Branching on symmetry in a 2-RDM bound: 7 electrons in 6 orbitals of the nitrate radical with its N–O4 bond stretched to 1.40 Å

The nitrate radical (NO₃, SMILES O=[N+]([O-])[O], with its heavy atoms numbered from the left), with its N–O4 bond stretched from 1.22 to 1.40 Å. It lies in the yz plane. Bond lengths in Å: O1–N, N–O3 1.22. We keep 7 electrons in 6 localized ROHF/cc-pVDZ orbitals of the doublet, and freeze the other 24. Filled in the mean field: 1 = σ(N–O4), 2 = px(O4), 3 = πx(O1–N). Half filled: 4 = py(O4). Empty: 5 = πx*(O1–N–O3), 6 = σ*(N–O4).

H = Σ h_pq E_pq + ½ Σ (pq|rs)(E_pq E_rs − δ_qr E_ps), where E_pq = a_p†a_q + b_p†b_q, and a and b annihilate up and down electrons. Our bounds are for this finite model, defined by these rounded integrals, with h_pq = h_qp, (pq|rs) = (qp|rs) = (rs|pq) and all others zero. All energies are in millihartree.
h11 = −4424, h22 = −3823, h33 = −2746, h44 = −3840, h55 = −2556, h66 = −3350, h14 = −19, h16 = 298, h23 = −62, h25 = −161, h35 = 200, h46 = −13
(11|11) = 812, (11|22) = 606, (11|33) = 362, (11|44) = 606, (11|55) = 457, (11|66) = 716, (22|22) = 771, (22|33) = 261, (22|44) = 712, (22|55) = 319, (22|66) = 577, (33|33) = 628, (33|44) = 261, (33|55) = 484, (33|66) = 375, (44|44) = 809, (44|55) = 312, (44|66) = 583, (55|55) = 540, (55|66) = 468, (66|66) = 690
(12|12) = 41, (13|13) = 7, (14|14) = 35, (15|15) = 21, (16|16) = 203, (23|23) = 4, (24|24) = 39, (25|25) = 28, (26|26) = 27, (34|34) = 1, (35|35) = 134, (36|36) = 7, (45|45) = 2, (46|46) = 29, (56|56) = 23
(11|16) = −3, (11|23) = 16, (11|25) = 19, (11|35) = −93, (22|16) = −157, (22|23) = −5, (22|25) = 92, (22|35) = −45, (33|14) = 10, (33|16) = 78, (33|23) = −10, (33|25) = −39, (33|35) = 99, (33|46) = 7, (44|16) = −170, (44|23) = −5, (44|25) = 83, (44|35) = −39, (55|16) = 108, (55|23) = 11, (55|25) = −41, (55|35) = −47, (66|16) = 3, (66|23) = 12, (66|25) = 20, (66|35) = −87
(12|13) = 8, (12|15) = −9, (12|26) = −26, (12|36) = 6, (12|56) = −16, (13|15) = −12, (13|26) = 2, (13|36) = 6, (13|56) = −11, (14|35) = 5, (14|46) = −28, (15|26) = −7, (15|36) = −10, (15|56) = 19, (16|23) = 14, (16|25) = −57, (16|35) = −37, (23|25) = −5, (23|35) = −21, (23|46) = −1, (24|34) = −1, (24|45) = 8, (25|35) = 3, (26|36) = 1, (26|56) = 2, (34|36) = 1, (34|56) = 1, (35|46) = 5, (36|56) = −11

We want a narrow window on the energy E of the lowest doublet. Does symmetry help more than further positivity conditions? The variational 2-RDM (two-electron reduced density matrix) lower bound, or bootstrap, is a semidefinite program. Its unknowns are the one- and two-body moments (expectation values), and it minimizes ⟨H⟩ under conditions that the true state meets. The moments that it finds, the minimizer, need not be those of any state. They can be taken real, and averaged over spin rotations and the changes of orbitals' signs that leave H unchanged. For an open shell, averaging over rotations makes the program smaller but the bound weaker. We start with the sum rules ⟨N⟩ = 7, ⟨E_pq N⟩ = 7⟨E_pq⟩ and ⟨S²⟩ = ¾, and with ⟨O†O⟩ ≥ 0 for every O that removes two electrons (the P condition), adds two (Q) or moves one (G). Our plan from the start is to branch on a symmetry. In the first step we compare that with some cheap conditions, and then we set a target for the gap. At each later step we try further conditions, going on to larger ones, up to a limit, if none gains much. We shortlist them by their results, and from that list keep the cheapest that meets the target, or else the cheapest that gains at least half as much as the best.

For orbital 1, say, α1 = a1†a1, β1 = b1†b1, α1′ = 1 − α1, n1 = E11, m1 = 2 − n1, q1 = n1 − 1, S1 is its spin, and z1, s1 and d1 project on zero, single and double occupation. A configuration lists the number of electrons in each orbital. The upper bound comes from a trial state, here the lowest doublet eigenvector, at −15772.751. Its main configurations, with their weights rounded down, are 222100 95.4%, 220120 2.1%, 022102 0.93%, 112111 0.39%, 221110 0.34%, 122101 0.20%. Numbers are computed in floating point unless they are called proved. Proved bounds are rounded outwards. Unproved energies and gains can be off by 1 in their last digit, as we round them so that they add up. Working uses the printed numbers, an expectation value given without working uses the unrounded moments, and a 0 may be a small number rounded.

Step 1. P, Q and G give −15783.517, which leaves a gap of 10.766. We show a few of the moments, rounded, in units of 10⁻⁴. We mostly pick ones that differ a lot from the trial state's, or that a test below depends on.
moment | meaning | trial state | minimizer
d6 | σ*(N–O4) doubly occupied | 101 | 169
m2 | holes in px(O4) | 75 | 708
q4 | excess electrons in py(O4) | 0 | 659
s4 | py(O4) singly occupied | 9999 | 9335
S1·S6 | spin correlation of σ(N–O4) and σ*(N–O4) | −30 | −40
E61 | an electron from σ(N–O4) to σ*(N–O4) | −144 | −143
E61E52 | electrons from σ(N–O4) to σ*(N–O4) and from px(O4) to πx*(O1–N–O3) | 1209 | 1745
Against the trial state, the minimizer changes the terms of H that move no electrons by +16.89. Among the others, it saves most on moving two electrons from σ(N–O4) and px(O4) to πx*(O1–N–O3) and σ*(N–O4) (−6.17), then an electron from σ(N–O4) to σ*(N–O4) (−6.03), then an electron from px(O4) to πx*(O1–N–O3) (−3.55).

To find the numbered tests, we scan thousands of simple inequalities at the minimizer, and pick a few that it breaks, favouring short ones with a large estimated gain. For contrast, we sometimes add one that it meets.

(1) An odd number of electrons in σ(N–O4) leaves a net spin. With Y = m1 − 1 and T = S1 + 2 S6, Y + 2Tz is odd, so its square is at least 1, and averaging over rotations gives 3Y² + 4T² ≥ 3.
⟨Y²⟩ = ⟨1 − m1 + 2 z1⟩ = 10000 − 349 + 2(124) = 9899
⟨T²⟩ = ⟨¾ s1 + 3 s6 + 4 S1·S6⟩ = ¾(101) + 3(33) + 4(−40) = 14.75
⟨3Y² + 4T² − 3⟩ = 3(9899) + 4(14.75) − 30000 = −244, which is impossible. The trial state gives 425.

Erdahl's T1 condition is ⟨O†O + OO†⟩ ≥ 0 for any sum O of products of three annihilators. The three-body terms cancel. Braces limit O to some orbitals. Doublet or quartet limits O to that spin. We can ask that a few orbitals have a positive reduced density matrix, with only the electron numbers and spins that the other orbitals can complete. Its higher moments are new unknowns, shared with any other condition on those orbitals.
A condition's cost is its number of Lagrange multipliers: one for an equation or inequality, and r(r + 1)/2 for each spin block with r rows, which makes 2034 for P, Q and G. Its least eigenvalue is that of its matrix at the current minimizer, in the moments' units, with a row for each distinct product of operators. Its gain is the rise in the bound when we add it and solve again. A density matrix has a row for each allowed state. Higher moments are chosen to make the least eigenvalue as large as possible, even where kept conditions share them.
To search for good orbitals for a type of condition, we estimate the gains of many choices, solve with up to three of the most promising, and list the best. Other candidates may just take the orbitals of a numbered test. In all we solve with 11 conditions, and list 5.
condition | cost | least eigenvalue | gain
quartet T1 on {1,2,4,6} | 10 | −19 | 0.086
density matrix of {1,6} | 15 | −2.9 | 0.146
(1) for every choice of orbitals | 30 | – | 0.145
T1 on {2,3,5} | 37 | −82 | 0.840
density matrix of {1,4,6} | 104 | −5.9 | 3.086

Now consider symmetry. Every term of H changes the number of electrons in {1,4,6} by an even amount, so an eigenstate can be taken to have a definite parity there, which is that of the number of singly occupied orbitals.
{1,4,6} is odd in the trial state, which requires four inequalities. The minimizer does worst on −1 + s1 + s4 + s6 ≥ 0, with ⟨−1 + s1 + s4 + s6⟩ = −10000 + 101 + 9335 + 33 = −531, which shows that it mixes in the other parity.

We can add the density matrix of such a set with both parities, or branch: solve once with only its even states and once with only its odd ones, and take the lower of the two bounds.
orbitals | both parities | even | odd | gain
{1,4,6} | −15780.431 | −15766.070 | −15777.774 | 5.743
As planned, we branch on {1,4,6}, which gains more than the best of the conditions above, though we put a low cap on their cost. The density matrix with both parities already gives 3.086 of that gain. Adding all of T1 instead would gain 6.612 at a cost of 2695. The even branch is already above the trial state, so only the odd one needs more work, and its gap is 5.023. We set a target of 1. From now on, a density matrix keeps only the states that can occur in that branch.

Step 2.
moment | meaning | trial state | minimizer
m2 | holes in px(O4) | 75 | 171
z2 | px(O4) empty | 8 | 32
m2m3 | holes in px(O4) times holes in πx(O1–N) | 3 | 180
m2q4 | holes in px(O4) times excess electrons in py(O4) | 0 | 109
E61E52 | electrons from σ(N–O4) to σ*(N–O4) and from px(O4) to πx*(O1–N–O3) | 1209 | 1447

T2 is like T1, but for products of a creator followed by two annihilators. The negative eigenvalues of the whole T1 matrix, over spin orbitals, add up to −945 in those units, with most weight on products of the orbitals 356 (17%), 135 (13%), 345 (12%) and 156 (8%). Those of T2 add up to −5141, led by 2†35 (6%), 3†25 (5%), 1†35 (3%) and 5†35 (3%).

(2) X = m2 − q4, or 3 less the electrons in px(O4) and py(O4), takes integer values, so X² ≥ X.
⟨X⟩ = ⟨m2 − q4⟩ = 171 − 56 = 115
⟨X²⟩ = ⟨1 + m2 + 2 z2 − s4 − 2 m2q4⟩ = 10000 + 171 + 2(32) − 9944 − 2(109) = 73
⟨½X(X − 1)⟩ = ½(73) − ½(115) = −21, which is impossible. The trial state gives 8.3.

(3) An odd number of electrons in σ(N–O4) and σ*(N–O4) leaves a net spin. With Y = m1 + 2 m2 − 2 q4 − n6 − 1 and T = S1 + S6, Y + 2Tz is odd, so 3Y² + 4T² ≥ 3.
⟨Y²⟩ = ⟨5 − m1 + 4 q4 + 3 n6 + 2 z1 + 8 z2 − 4 s4 + 2 d6 + 4 m1m2 − 4 m1q4 − 2 m1n6 − 8 m2q4 − 4 m2n6 + 4 q4n6⟩ = 50000 − 305 + 4(56) + 3(360) + 2(105) + 8(32) − 4(9944) + 2(124) + 4(66) − 4(20) − 2(533) − 8(109) − 4(171) + 4(75) = 9799
⟨T²⟩ = ⟨¾ s1 + ¾ s6 + 2 S1·S6⟩ = ¾(95) + ¾(112) + 2(−31) ≈ 93
⟨3Y² + 4T² − 3⟩ = 3(9799) + 4(93) − 30000 = −231, which is impossible. The trial state gives 317. Mixing in 231/548 ≈ 42% of the trial state would repair it, so alone it can close at most that much of the gap.

T2′ extends T2 by letting each of its two squares add its own single annihilators, on any of the same orbitals, to O. Three sets in braces give the orbitals for each of O's three factors.
We solve with 26 conditions, and list 12.
condition | cost | least eigenvalue | gain
(3) alone | 1 | – | 0.084
density matrix of {2,4} | 15 | −2.6 | 0.297
(2) for every choice of orbitals | 15 | – | 0.339
T1 on {2,3,5} | 37 | −14 | 0.363
doublet T2 on {1,2,6}†{5}{3,5} | 45 | −19 | 0.186
quartet T2 on {2,3,5} | 45 | −20 | 0.201
T1 on {3}{1,6}{2,5} | 46 | −21 | 0.474
T2′ on {3,4} | 81 | −1.8 | 0.000
density matrix of {1,2,4} | 101 | −1.5 | 0.768
T1 on {1,2,3,5} | 220 | −17 | 0.574
quartet T2 on {2,3,4,5} | 300 | −33 | 0.691
T2 on {1,4,6}†{3,5}{2,3,5} | 345 | −58 | 1.383
We keep the density matrix of {1,2,4}, and the gap falls to 4.255.

Step 3.
moment | meaning | trial state | minimizer
m2 | holes in px(O4) | 75 | 158
m2m3 | holes in px(O4) times holes in πx(O1–N) | 3 | 181
m3q4 | holes in πx(O1–N) times excess electrons in py(O4) | 0 | 116
E52 | an electron from px(O4) to πx*(O1–N–O3) | −418 | −575
E42E54 | electrons from px(O4) to py(O4) and from py(O4) to πx*(O1–N–O3) | −126 | −602

The negative eigenvalues of T1 add up to −946, led by 345 (14%), 256 (13%), 356 (10%) and 135 (10%). Those of T2 add up to −4871, led by 3†25 (6%), 2†35 (5%), 3†26 (4%) and 5†45 (4%).

(4) The spin of πx*(O1–N–O3) can't pair fully with px(O4), πx(O1–N) and σ*(N–O4) at once. They have spin j ≤ 3/2, and its product with a spin ½ is at least −(j + 1)/2. So S5·(S2 + S3 + S6) ≥ −(5/4) s5.
⟨(5/4) s5 + S2·S5 + S3·S5 + S5·S6⟩ = (5/4)(98) + (−46) + (−32) + (−35) = 9.5, so it holds. The trial state gives 52.

(5) This tests the amplitude for moving an electron from px(O4) to πx*(O1–N–O3) with the T1 operators u = a3b4a5, v = a2a3b4 and w = b2a3a4, writing (u,v) for ⟨u†v + vu†⟩.
(u,u) = ⟨α3β4α5 + α3′β4′α5′⟩ = ⟨¼ m3 + ¼ n5 − ¼ m3q4 − ¼ m3n5 + ¼ q4n5 − ⅓ S3·S4 + ⅓ S3·S5 − ⅓ S4·S5⟩ = 7
(v,v) = ⟨α2α3β4 + α2′α3′β4′⟩ = ⟨½ − ¼ m2 − ¼ m3 + ½ q4 + ¼ m2m3 − ¼ m2q4 − ¼ m3q4 + ⅓ S2·S3 − ⅓ S2·S4 − ⅓ S3·S4⟩ = 4842
(w,w) = ⟨β2α3α4 + β2′α3′α4′⟩ = ⟨½ − ¼ m2 − ¼ m3 + ½ q4 + ¼ m2m3 − ¼ m2q4 − ¼ m3q4 − ⅓ S2·S3 − ⅓ S2·S4 + ⅓ S3·S4⟩ = 4860
(u,v) = ⟨−a5†a2α3′ + a5†a2β4⟩ = ⟨⅓ E52 − ⅙ E52m3 + ⅓ E52q4 − ⅙ E53E32 + ⅙ E42E54⟩ = −295
(u,w) = ⟨−a5†b4†b2a4⟩ = ⟨−⅙ E52 − ⅙ E52q4 − ⅓ E42E54⟩ = 300
(v,w) = ⟨−a2†b4†b2a4⟩ = ⟨⅔ S2·S4⟩ = −1
For O = 17u + v − w, (O,O) = 289(7) + 4842 + 4860 + 34(−295) − 34(300) − 2(−1) = −8503, which is impossible. The trial state gives 7292. So alone it can close at most 8503/15795 ≈ 54% of the gap.

(6) X = q4 + n5 − m3, the electrons in πx(O1–N), py(O4) and πx*(O1–N–O3) less 3, takes integer values, so X² ≥ X.
⟨X⟩ = ⟨q4 + n5 − m3⟩ = 53 + 592 − 529 = 116
⟨X²⟩ = ⟨1 + m3 + n5 + 2 z3 − s4 + 2 d5 − 2 m3q4 − 2 m3n5 + 2 q4n5⟩ = 10000 + 529 + 592 + 2(234) − 9947 + 2(247) − 2(116) − 2(1014) + 2(104) = 84
⟨½X(X − 1)⟩ = ½(84) − ½(116) = −16, which is impossible. The trial state gives 5.7.

We solve with 25 conditions, and list 12.
condition | cost | least eigenvalue | gain
(5) alone | 1 | – | 0.145
(6) for every choice of orbitals | 20 | – | 0.101
quartet T2 on {2,3,5} | 45 | −28 | 0.207
density matrix of {2,3,5} | 55 | −17 | 0.655
density matrix of {3,4,5} | 99 | −3.9 | 0.360
T1 on {2,3,4,5} | 220 | −55 | 0.452
T1 on {1,5}{3,6}{1,2,3,5,6} | 336 | −21 | 0.824
T2 on {1,2,3,4,5,6}†{3}{2,5} | 378 | −55 | 0.603
density matrix of {1,2,5,6} | 677 | −0.62 | 1.631
quartet T2 on {1,2,4,5}†{1,3,5,6}{2,3,5,6} | 820 | −26 | 0.541
T1 on {1,2,3,5,6} | 875 | −34 | 1.862
T1 on {3,6}{1,4,5}{1,2,4,5,6} | 900 | −65 | 1.254
We keep the density matrix of {1,2,5,6}, and the gap falls to 2.624.

Step 4.
moment | meaning | trial state | minimizer
m2 | holes in px(O4) | 75 | 131
m2m3 | holes in px(O4) times holes in πx(O1–N) | 3 | 97
m3q4 | holes in πx(O1–N) times excess electrons in py(O4) | 0 | 56
E52 | an electron from px(O4) to πx*(O1–N–O3) | −418 | −508
E64m3 | an electron from py(O4) to σ*(N–O4), times holes in πx(O1–N) | 10 | 191
Against the trial state, the minimizer changes the terms of H that move no electrons by +4.98. Among the others, it saves most on moving an electron from px(O4) to πx*(O1–N–O3) (−1.29), then two electrons from σ(N–O4) and px(O4) to πx*(O1–N–O3) and σ*(N–O4) (−0.98), then two electrons from σ(N–O4) and πx(O1–N) to πx*(O1–N–O3) and σ*(N–O4) (−0.98).

The negative eigenvalues of T1 add up to −648, led by 345 (13%), 356 (12%), 156 (11%) and 135 (10%). Those of T2 add up to −3150, led by 2†35 (5%), 3†25 (4%), 5†45 (4%) and 3†35 (4%).

(7) This tests the amplitude for moving an electron from py(O4) to σ*(N–O4) with the T1 operators u = a3a4b4, v = a2a4b4, w = a3a4b6 and x = a3b4a6.
(u,u) = ⟨α3α4β4 + α3′α4′β4′⟩ = ⟨½ + ½ q4 − ½ s4 − ½ m3q4⟩ = 3
(v,v) = ⟨α2α4β4 + α2′α4′β4′⟩ = ⟨½ + ½ q4 − ½ s4 − ½ m2q4⟩ = 6
(w,w) = ⟨α3α4β6 + α3′α4′β6′⟩ = ⟨¼ m3 + ¼ n6 − ¼ m3q4 − ¼ m3n6 + ¼ q4n6 + ⅓ S3·S4 − ⅓ S3·S6 − ⅓ S4·S6⟩ = 171
(x,x) = ⟨α3β4α6 + α3′β4′α6′⟩ = ⟨¼ m3 + ¼ n6 − ¼ m3q4 − ¼ m3n6 + ¼ q4n6 − ⅓ S3·S4 + ⅓ S3·S6 − ⅓ S4·S6⟩ = 179
(u,v) = ⟨−a3†a2 + a3†a2α4 + a3†a2β4⟩ = ⟨½ E32q4⟩ = 3
(u,w) = ⟨−b6†b4α3′ + b6†b4α4⟩ = ⟨½ E64 − ½ E64m4 − ⅓ E64m3 + ⅙ E63E34⟩ = −51
(u,x) = ⟨a6†a4α3′ − a6†a4β4⟩ = ⟨−½ E64 + ½ E64m4 + ⅙ E64m3 + ⅙ E63E34⟩ = 45
(v,w) = ⟨a3†b6†b4a2⟩ = ⟨⅓ E32E64 + ⅙ E62E34⟩ = 6
(v,x) = ⟨−a3†a6†a4a2⟩ = ⟨−⅙ E32E64 + ⅙ E62E34⟩ = −12
(w,x) = ⟨−a4†b6†b4a6⟩ = ⟨⅔ S4·S6⟩ = −4
For O = 5u − v + w − x, (O,O) = 25(3) + 6 + 171 + 179 − 10(3) + 10(−51) − 10(45) − 2(6) + 2(−12) − 2(−4) = −587, which is impossible. The trial state gives 337.

We solve with 12 conditions, and list 6.
condition | cost | least eigenvalue | gain
density matrix of {2,3,5} | 55 | −9.5 | 0.527
doublet T2 on {1,6}†{3,5}{2,3,5} | 136 | −15 | 0.228
density matrices of {2,3,5} and {3,4,5} | 154 | −9.5 | 0.543
T1 on {2,3,4,6} | 220 | −24 | 0.063
T2 on {2,4,5}†{3,4}{3,5} | 276 | −19 | 0.206
T1 on {1,2,3,5,6} | 875 | −23 | 0.843
We keep the density matrix of {2,3,5}, and the gap falls to 2.097.

Step 5.
moment | meaning | trial state | minimizer
d5 | πx*(O1–N–O3) doubly occupied | 229 | 246
S3·S4 | spin correlation of πx(O1–N) and py(O4) | −2 | −62
S4·S5 | spin correlation of py(O4) and πx*(O1–N–O3) | −14 | 62
E51E63 | electrons from σ(N–O4) to πx*(O1–N–O3) and from πx(O1–N) to σ*(N–O4) | 59 | 372
E61E52 | electrons from σ(N–O4) to σ*(N–O4) and from px(O4) to πx*(O1–N–O3) | 1209 | 1287

The negative eigenvalues of T1 add up to −538, led by 345 (27%), 356 (12%), 156 (9%) and 135 (8%). Those of T2 add up to −2442, led by 5†45 (8%), 4†35 (7%), 3†34 (6%) and 3†35 (4%).

(8) The spin of py(O4) can couple to πx*(O1–N–O3) only while that holds one electron, and S4·S5 is −¾ in a singlet and ¼ in a triplet. So S4·S5 ≤ ¼ s5.
⟨¼ s5 − S4·S5⟩ = ¼(108) − 62 = −35, which is impossible. The trial state gives 40. So alone it can close at most 35/75 ≈ 47% of the gap.

We solve with 22 conditions, and list 10.
condition | cost | least eigenvalue | gain
(8) alone | 1 | – | 0.007
density matrix of {4,5} | 15 | −18 | 0.007
density matrix of {2,4,5} | 99 | −8.7 | 0.173
density matrices of {1,3,4} and {2,4,5} | 200 | −8.7 | 0.323
doublet T2 on {3,4,5}†{1,6}{1,3,5,6} | 666 | −14 | 0.205
T1 on {3,5}{1,4,6}{2,3,4,5} | 686 | −82 | 0.580
T2 on {1,5,6}†{3,5}{1,2,3,5} | 786 | −13 | 0.243
T1 on {1,2,3,5,6} | 875 | −18 | 0.504
density matrices of {1,3,4,6} and {1,3,5,6} | 909 | −1.6 | 1.099
T2′ on {2,3,4,5}†{2,5}{1,4,6} | 2130 | −103 | 0.338
We keep the density matrices of {1,3,4,6} and {1,3,5,6}, and the gap falls to 0.998.

That meets the target. Without branching, the same additions and the density matrix of {1,4,6} with both parities would leave 2.588. For comparison, the odd branch would leave 1.841 with all of T1 at a cost of 2695, or 0.265 with all of T2′ at a cost of 30201.

For the member of the multiplet with Sz = S, which S₊ annihilates, instead of the average over rotations, P, Q and G alone would cost 5772 and leave an energy gap of 5.445.

For the conditions that we kept, the Lagrange multipliers write H as a constant plus terms with nonnegative expectation values (a sum-of-squares certificate, too long to print). Rounding them and the trial state, checking in exact arithmetic and rounding the result outwards proves that the even branch is at least −15766.071, and that −15773.750 ≤ E ≤ −15772.751.
Evaluating the certificate in the trial state shows where the remaining gap is, rounded so as to add up: 0.010 in P, 0.135 in Q, 0.590 in G, 0.030 in the density matrix of {1,2,4}, 0.064 in the density matrix of {1,2,5,6}, 0.021 in the density matrix of {2,3,5} and 0.148 in the density matrices of {1,3,4,6} and {1,3,5,6}. The other condition has under 0.001.